Ground-state bootstrap of three coupled Kerr oscillators with two-photon driving

Bosonic modes a, b and c have, with no cut-off on the number of quanta,
  H = a†²a² + 2a†a − 0.5(a†² + a²) + b†²b² + 2b†b − 0.5(b†² + b²) + c†²c² + 2c†c − 0.5(c†² + c²) + 2(a†b† + ab) + 2(b†c† + bc).
Bound its lowest eigenvalue E₀ on both sides.

Bounds, including derived ones, are rounded outwards (lower ones down, upper ones up). Widths and growth factors come from the printed numbers.

Means are taken in a ground state, averaged over (a, b, c) → (−a, −b, −c), (a, c) → (c, a) and complex conjugation, so they are real. The equations of motion are
  [a, H] = 2a†a² − a† + 2a + 2b†
  [b, H] = 2b†b² + 2a† − b† + 2b + 2c†
  [c, H] = 2c†c² + 2b† − c† + 2c
Stationarity, ⟨[O, H]⟩ = 0, gives
  O = a²: 4⟨a†a³⟩ + 6⟨a²⟩ − 2⟨a†a⟩ + 4⟨b†a⟩ − 1 = 0
  O = a†b: −2⟨a†b†a²⟩ + 2⟨b†²ab⟩ + 2⟨a²⟩ + 2⟨ac⟩ − 2⟨b²⟩ = 0
  O = ab: 2⟨a†a²b⟩ + 2⟨b†ab²⟩ + 2⟨a†a⟩ + 4⟨ab⟩ − 2⟨b†a⟩ + 2⟨c†a⟩ + 2⟨b†b⟩ + 2 = 0
  O = b²: 4⟨b†b³⟩ + 4⟨b†a⟩ + 6⟨b²⟩ − 2⟨b†b⟩ + 4⟨c†b⟩ − 1 = 0
  O = c²: 4⟨c†c³⟩ + 4⟨c†b⟩ + 6⟨c²⟩ − 2⟨c†c⟩ − 1 = 0
No operator lowers the ground energy, so ⟨O†[H, O]⟩ ≥ 0:
  O = a: −2⟨a†²a²⟩ + ⟨a²⟩ − 2⟨a†a⟩ − 2⟨ab⟩ ≥ 0
  O = a†: 2⟨a†²a²⟩ − ⟨a²⟩ + 6⟨a†a⟩ + 2⟨ab⟩ + 2 ≥ 0
  O = b: −2⟨b†²b²⟩ − 2⟨ab⟩ + ⟨b²⟩ − 2⟨b†b⟩ − 2⟨bc⟩ ≥ 0
  O = b†: 2⟨b†²b²⟩ + 2⟨ab⟩ − ⟨b²⟩ + 6⟨b†b⟩ + 2⟨bc⟩ + 2 ≥ 0
  O = a†a: 2⟨a²⟩ − 2⟨ab⟩ ≥ 0
  O = a†b: 2⟨a†²b†a²b⟩ − 2⟨a†b†²ab²⟩ − 2⟨a†a²b⟩ − ⟨b†a²b⟩ + ⟨a†ab²⟩ + 4⟨a†b†ab⟩ − 2⟨a†abc⟩ + 2⟨b†ab²⟩ − 2⟨b†²b²⟩ − 4⟨ab⟩ + ⟨b²⟩ − 2⟨bc⟩ ≥ 0

For a short certificate, H equals −5.5 + Σ v†Gv, where the positive pivots of G's Gaussian elimination show that it is a sum of squares:
  v = (c², ab, a², b†b, a†a, 1), G = [1, 0, 0, 0, 0, −0.702; 0, 0.947, 0, 0, 0, 1.215; 0, 0, 0.766, 0, 0, −0.606; 0, 0, 0, 1, −0.4735, −1.1955; 0, 0, 0, −0.4735, 0.234, 0.557; −0.702, 1.215, −0.606, −1.1955, 0.557, 4.08], pivots ≈ 1.0, 0.95, 0.77, 1.0, 0.0098, 0.11
    v†Gv = a†²a² + b†²b² + c†²c² − 0.606(a†² + a²) + 1.348a†a + 1.215(a†b† + ab) − 1.391b†b − 0.702(c†² + c²) + 4.08
  v = (c, b, a, c†, b†, a†), G = [1.166, 0.228, −0.491, 0.202, 0.399, −0.052; 0.228, 3.13, 0.206, 1.601, −0.5, 0.976; −0.491, 0.206, 0.327, 0.052, −0.191, 0.106; 0.202, 1.601, 0.052, 0.834, −0.228, 0.491; 0.399, −0.5, −0.191, −0.228, 0.261, −0.206; −0.052, 0.976, 0.106, 0.491, −0.206, 0.325], pivots ≈ 1.2, 3.1, 0.091, 0.0060, 0.0035, 0.0049
    v†Gv = 0.106(a†² + a²) + 0.652a†a + 0.785(a†b† + ab) − 0.5(b†² + b²) + 3.391b†b + 2(b†c† + bc) + 0.202(c†² + c²) + 2c†c + 1.42
So E₀ ≥ −5.5.

By themselves, squares O†O with O above degree 2 add nothing, since their leading terms can't cancel. They count in the rows that impose both ⟨O†O⟩ ≥ 0 and ⟨O†[H, O]⟩ ≥ 0. The table has the least and greatest ⟨H⟩ that the constraints allow, for all O up to a degree, from exactly checked semidefinite duals. The width between them is relative to 1.12, the best upper bound's gain over the best coherent state, whose energy is about −2.334.

constraints | free moments | lower | upper | width | seconds
squares only | 46 | −3.985 | none | — | 0.09
both, degree 2 | 81 | −3.961 | −2.336 | 1.5 | 0.3
both, degree 3 | 272 | −3.4641 | −3.311 | 0.14 | 13

A trial state with 18 oscillator states a mode gives E₀ ≤ −3.4559. With constraints left out at degree 3, each bound's distance from the opposite end of the best interval, [−3.4641, −3.4559], grows by the factor in brackets:

restriction | lower | upper
O above degree 2 only annihilates | −3.681 (×27) | −2.619 (×5.5)
O above degree 2 has at most one creation operator | −3.479 (×2.8) | −2.952 (×3.3)
no O above degree 2 mixes modes | −3.584 (×16) | −2.627 (×5.5)
⟨O†[H, O]⟩ ≥ 0 only to degree 2, stationarity kept | −3.4651 (×1.1) | −3.045 (×2.7)
⟨O†O⟩ only to degree 2 | −3.519 (×7.7) | −3.173 (×1.9)

With ⟨H⟩ at most the trial state's energy, the constraints bound other means, beside uncertified values.

mean of | certified at degree 3 | an optimum with squares only
a†a | [0.625, 0.652] | 0.69
b†b | [1.043, 1.077] | 1.12
a†²a² | [0.416, 0.436] | 0.54
a†² + a² | [1.104, 1.144] | 1.33
a†b + b†a | [−1.382, −1.314] | −1.52
a†b† + ab | [−2.056, −2.014] | −2.26
a†b†ab | [1.070, 1.107] | 1.29

The best coherent state, rounded to a = −0.9, b = 1.1 and c = −0.9, gives E₀ ≤ −2.313. The ratio ⟨a†²a²⟩/⟨a†a⟩² is in [0.97, 1.12], which doesn't decide between bunching and antibunching. The covariance of a†a and b†b is positive, in [0.367, 0.456].